Weighted clusters for the spin-1 Heisenberg model on a 2/7-depleted body-centred cubic lattice, J = (0.3, 0.3, 0.6, 1)

Spins 1 sit on an infinite body-centred cubic lattice with 2/7 of its sites removed. Its 3D cell has five sites (A1, A2, B1, B2, C), and A2(−1,0,0) is A2 shifted by (−1,0,0) cells. Each cell's twelve bonds form four symmetry classes:
class 1, J₁ = 0.3: A1–A2, A1–A2(−1,0,0), A1–A2(−1,−1,0) (making sheets)
class 2, J₂ = 0.3: A1–B1, A1–B1(−1,0,0), A1–B1(0,1,0), A2–B2, A2–B2(0,1,0), A2–B2(1,1,0) (making sheets)
class 3, J₃ = 0.6: B1–B2 (making dimers)
class 4, J₄ = 1: A1–C(0,0,1), A2–C (making three-site paths)
H = Σ J Sᵢ·Sⱼ counts each bond once, with ħ = 1. Bound the ground-state energy per site, e.

Bounds are rounded outwards (lower ones down, upper ones up). Unless stated otherwise, gaps and percentages come from the printed numbers.

Let c₁, c₂, c₃, c₄ be the means of ⟨S·S⟩ over each class. Then e = 0.18 c₁ + 0.36 c₂ + 0.12 c₃ + 0.4 c₄. Adding angular momenta shows 2c₄ ≥ −3 on a two-arm star (C, A2, A1(0,0,−1)), 3c₁ + c₄ ≥ −5 on a four-arm star (A1, A2, A2(−1,0,0), C(0,0,1), A2(−1,−1,0)) and 3c₂ + c₃ ≥ −5 on a four-arm star (B1, A1, B2, A1(1,0,0), A1(0,−1,0)). Multiplying by 0.17, 0.06 and 0.12 and summing gives e ≥ −1.4100.

Any state bounds e from above. These repeat a unit along the given cell vectors, perhaps with commuting or disjoint gates on top, so that interval arithmetic can evaluate them on the infinite lattice.
optimized unit | repeated by | e ≤
ten unentangled spins | (1,0,2) (1,0,0) (0,1,0) | −1.06 + 10⁻⁶
ten spins with 24 commuting gates exp(−iθSᶻSᶻ), one a bond, in local axes | (1,0,2) (1,0,0) (0,1,0) | −1.2178
two 10-site clusters | (1,2,0) (1,0,2) (1,0,0) | −1.2087
two 10-site clusters joined by six 3-site gates | (1,2,0) (1,0,2) (1,0,0) | −1.2209

For Anderson's cluster bound, spread one cell's total couplings, 0.9 for c₁, 1.8 for c₂, 0.6 for c₃ and 2 for c₄, over the matching terms in a cluster, to make an operator W. Averaged over its symmetry copies, ⟨W⟩ = 5e in the ground state, so e ≥ λ/5 for its lowest eigenvalue λ. The weights can be tuned, and other terms added with weights that cancel over equivalent places, since neither changes that average. These are five of 20 clusters tried with tuned weights, each the best trade-off of bound and simplicity in its size range, except IV, picked as a weaker contrast:
I, a square with two of its 16 neighbours: A1, A2, A1(1,0,0), B1, B2, C
II, a class-1 bond with five of its twelve neighbours: A1, A2, C, B1, B1(0,1,0), B2, B2(0,1,0)
III, a class-2 bond with six of its nine neighbours: A1, B1, B2, C(0,0,1), A2, A2(−1,−1,0), B1(−1,0,0), B1(0,1,0)
IV, a class-1 bond with four of its twelve neighbours and two further sites: A1, A2, C, C(0,0,1), B1(−1,0,0), B2(1,1,0), B2(−1,0,0), B1(1,1,0)
V, A1 with its seven neighbours and two further sites: A1, A2, A2(−1,0,0), A2(−1,−1,0), B1(−1,0,0), B1, B1(0,1,0), C(0,0,1), B2, B2(0,1,0)

The table has certified lower bounds on e, with the number of free weights in brackets. The gap is from a row's best bound to the best trial state's energy, relative to that energy's magnitude, 1.2209.
cluster | sites | bonds by class | equal weights | tuned weights | added pair terms | added four-site terms | gap | seconds
I | 6 | 2+3+1+1 | −1.4406 | −1.4148 (1) | −1.4056 (4) | none free | 15% | 0.2
II | 7 | 1+4+2+1 | −1.4392 | −1.3860 (1) | −1.3860 (6) | −1.3860 (14) | 14% | 0.3
III | 8 | 2+5+1+1 | −1.3788 | −1.3538 (2) | −1.3390 (12) | −1.3389 (29) | 9.7% | 2
IV | 8 | 1+2+2+2 | −1.4343 | none free | none free | none free | 17% | 0.2
V | 10 | 3+7+2+1 | −1.3897 | −1.3362 (4) | −1.3256 (28) | not run | 8.6% | 33
On V, tuned weights close 32% of the gap from −1.3897 and added pair terms 6.3%. The 7 sites of II beat the 8 of IV by 0.0483.

Number the sites of V from 1 to 10. Each row's terms share its weight evenly.
for | terms | equal weight | mean in a ground state of that W | tuned weight
c₁ | 1–2 | 0.3 | −0.808 | 0.3
c₁ | 1–3, 1–4 | 0.6 | −0.810 | 0.6
c₂ | 1–5 | 9/35 | −0.785 | 0.5
c₂ | 1–6, 1–7 | 18/35 | −0.775 | 1.3
c₂ | 2–9, 2–10 | 18/35 | −1.203 | 0
c₂ | 3–10, 4–9 | 18/35 | −1.312 | 0
c₃ | 6–9, 7–10 | 0.6 | −1.400 | 0.6
c₄ | 1–8 | 2 | −1.743 | 2
Equal weights let c₂ be −1.312 on 3–10 but −0.775 on the equivalent 1–6. Tuning gives these two terms the weights 0 and 0.65, and both means become −0.956 in a mixture of the tuned W's lowest states. For total Sᶻ = 2, 3, 4, 5, 6, W's lowest levels are −6.6814, −6.6814, −6.6814, −6.4579, −6.1741, and no other sector goes below the least of them. With these rounded weights, interval Cholesky factorization proves W ≥ −6.6814, so e ≥ −1.3363. The table's −1.3362 comes from a separate certificate, with the weights tuned to seven decimals.

That optimum still tells apart operators that the lattice makes equivalent. Added terms equalize the sets (a) and (b) in turn, each the best of up to four tried, using five of the 24 further free weights.
set | added terms | mean just before its turn | weight
(a) | S·S on 1–9, 1–10 | 0.838 | −0.68
(a) | S·S on 2–6, 2–7 | 0.875 | 0.34
(a) | S·S on 3–5, 4–5 | 0.998 | 0.21
(a) | S·S on 3–7, 4–6 | 0.874 | 0.13
(b) | S·S on 5–6, 5–7 | 0.875 | 0.09
(b) | S·S on 6–7 | 0.827 | 0.21
(b) | S·S on 9–10 | 0.824 | −0.3
The eight earlier weights are now 0.29, 0.61, 0.54, 0.93, 0.2, 0.13, 0.6, 2. With this rounding, W ≥ −6.6345, so e ≥ −1.3269, a gain of 0.0094. With unrounded weights, the two steps bring 94% and 6% of the gain. The table's −1.3256 comes from a separate certificate, with all 28 free weights tuned to seven decimals.

The best lower bound is the table's entry for V with added pair terms, whose certificate isn't printed. So −1.3256 ≤ e ≤ −1.2209, which is 0.1609 to 0.2656 below the unentangled state's −1.06. Quantum Monte Carlo on 720 sites at temperature 1/20 gives an uncertified −1.2441 ± 0.0004, 78% of the way from the lower bound to the upper.
uncertified mean | optimum of cluster V | best trial state | difference × coefficient in e
c₁ | −0.8723 | −0.8663 | 0.0011
c₂ | −0.9613 | −0.9473 | 0.0050
c₃ | −1.5618 | −1.4271 | 0.0162
c₄ | −1.5877 | −1.3817 | 0.0824
The last column adds up to 0.1047, which is cluster V's gap.

Retuning cluster III, without added terms, at other values of J₂ gives these bounds, beside its uncertified means:
J₂ | e ≥ | c₁ | c₂ | c₃ | c₄
−0.3 | −1.3455 | −0.99 | 0.86 | −1.65 | −1.65
−0.1 | −1.1591 | −0.84 | 0.60 | −1.86 | −1.78
0.1 | −1.1619 | −0.86 | −0.60 | −1.89 | −1.77
0.5 | −1.5993 | −0.95 | −1.08 | −1.54 | −1.48
0.7 | −1.8693 | −0.93 | −1.16 | −1.44 | −1.39
1.1 | −2.4458 | −0.90 | −1.23 | −1.33 | −1.24
Used as a trial state at another J₂, the original ground state has energy e + (1.2 c₂)(J₂ − 0.3), which can't be below that row's bound. Since e ≤ −1.2209, J₂ = 1.1 gives c₂ ≥ (−2.4458 + 1.2209)/0.96 ≥ −1.276 and J₂ = 0.1 gives c₂ ≤ (−1.1619 + 1.2209)/(−0.24) ≤ −0.245.